Can H₇⁶⁺ as a capped trigonal antiprism hold together at any size?

Nuclei 1–3 (charge 1) are at height z = 0.6a, 0.6a from the z axis, at azimuths 0°, 120° and 240°; nuclei 4–6 (charge 1) are at height z = −0.6a, 0.6a from the z axis, at azimuths 60°, 180° and 300°; nucleus 7 (charge 1) is at (0,0,1.6a). They are held fixed. An electron in ℝ³, at distances r₁, …, r₇ from them, has H = −½Δ − 1/r₁ − … − 1/r₇ in atomic units. Does its ground energy E(a), plus the nuclear repulsion, ever fall below hydrogen's −0.5? If the charges are multiplied by t, below which t* does some size fall under the scaled atom's −0.5t²?

Bounds are rounded outwards (lower ones down, upper ones up), with coefficients of −1/a² rounded up and sizes after "up to" rounded down. The gap comes from the printed bounds.

The point group C₃v makes the sites within {1–3} and {4–6} equivalent. The repulsion is u/a with u = 6/1.04 + 3/1.17 + 6/1.34 + 3/1.70 + 3/2.28, which with exact distances is between 15.9 and 16.0. So H₇⁶⁺ can be bound only where B = a(−0.5 − E) exceeds u.

Large a. For any vector field F, ‖∇ψ + Fψ‖² ≥ 0 shows that E is above the least value of W = potential + ½div F − ½F². Take F radial, of size Z(1 − r²/(0.51a)²), within 0.51a of each nucleus Z, and zero elsewhere. There the other charges Z′, at distances xa, attract by at most Φ/a + Gr/a², with Φ = Σ Z′/x and G = Σ Z′/(x(x − 0.51)). So W ≥ −Z²/2 − Φ/a − Gr/a² + (Z²r²/2 − 2Zr)/(0.51a)². Minimizing over r leaves −Z²/2 − Φ/a − (2 + 0.2601G/Z)²/(0.5202a²). Outside, W is harmonic, and it jumps up on leaving a sphere, so it is no lower. With exact distances and Φ and G rounded up, E is above the least of these:
site 1: Φ = 2/1.04 + 1/1.17 + 2/1.34 + 1/1.70 ≈ 4.87 and G = 2/(1.04×0.529) + 1/(1.17×0.656) + 2/(1.34×0.832) + 1/(1.70×1.19) ≈ 7.24, giving −0.5 − 4.87/a − 29/a²;
site 4: Φ = 2/1.04 + 2/1.34 + 1/1.70 + 1/2.28 ≈ 4.45 and G = 2/(1.04×0.529) + 2/(1.34×0.832) + 1/(1.70×1.19) + 1/(2.28×1.77) ≈ 6.18, giving −0.5 − 4.45/a − 25.1/a²;
site 7: Φ = 3/1.17 + 3/2.28 ≈ 3.89 and G = 3/(1.17×0.656) + 3/(2.28×1.77) ≈ 4.67, giving −0.5 − 3.89/a − 19.9/a².

Small a. E rises with a (Lieb–Simon) from the united atom's −24.5, so B ≤ u up to a = 15.9/24 ≥ 0.66. Birman–Schwinger floors carry that on. They keep 2 shells of Sturmians a site, and overstate the attraction by giving all later shells the next one's strength, 1/3:
E(0.66) ≥ −7.97 covers a ≤ 15.9/7.47, so up to 2.1.
E(2.1) ≥ −4.57 covers a ≤ 15.9/4.07, so up to 3.9.
From 3.9 on, the large-a formula gives B ≤ 12.4 ≤ 15.9. So no size of this H₇⁶⁺ is bound. With 1 shell the steps only get to 2.1. It takes 2 steps with 2 shells (20 ms) and 2 steps with 3 shells (20 ms).

Charges times t, at size a/t, have t² times the energy and t³ times the repulsion, so t* = sup B/u. (Below it the cluster beats one atom and bare nuclei, though it may still break up in other ways.) The floors below use 13 shells, or where starred Neumann bracketing with a sphere around each nucleus. Between rows E rises, and a²E lies above its chord, being a minimum of functions linear in a. That gives a ceiling on B throughout the stretch from the row before. The last column, from Gaussians, is uncertified.
a | E ≥ | B ≤ | B ≤, throughout | B ≈
0.5 | −9.363 | 4.44 | 4.69 | 4.43
1 | −5.745 | 5.25 | 5.25 | 5.24
1.5 | −4.183 | 5.53 | 5.53 | 5.52
2 | −3.307 | 5.62 | 5.62 | 5.61
2.5 | −2.746 | 5.62 | 5.63 | 5.61
3 | −2.357 | 5.58 | 5.62 | 5.56
4 | −1.856 | 5.43 | 5.58 | 5.40
5 | −1.557 | 5.29 | 5.43 | 5.23
6 | −1.368 | 5.21 | 5.29 | 5.08
8 | −1.170 | 5.36 | 5.38 | 4.93
10 | −1.083 | 5.83 | 5.83 | 4.88
12 | −1.044 | 6.53 | 6.53 | 4.87
15 | −0.9474* | 6.72 | 6.74 | 4.87
20 | −0.8145* | 6.29 | 6.74 | 4.86
Beyond 20, the large-a formula gives B ≤ 6.32. At a = 2 a Sturmian trial function has E ≤ −3.302, so B reaches 5.6. The ceiling 6.74 comes from 15 ≤ a ≤ 20, where B is really about 4.86, so most of the slack there is in the floors. So 5.6/16 ≤ t* ≤ 6.74/15.9, or t* is in [0.350, 0.424], a gap of 21% of the lower end.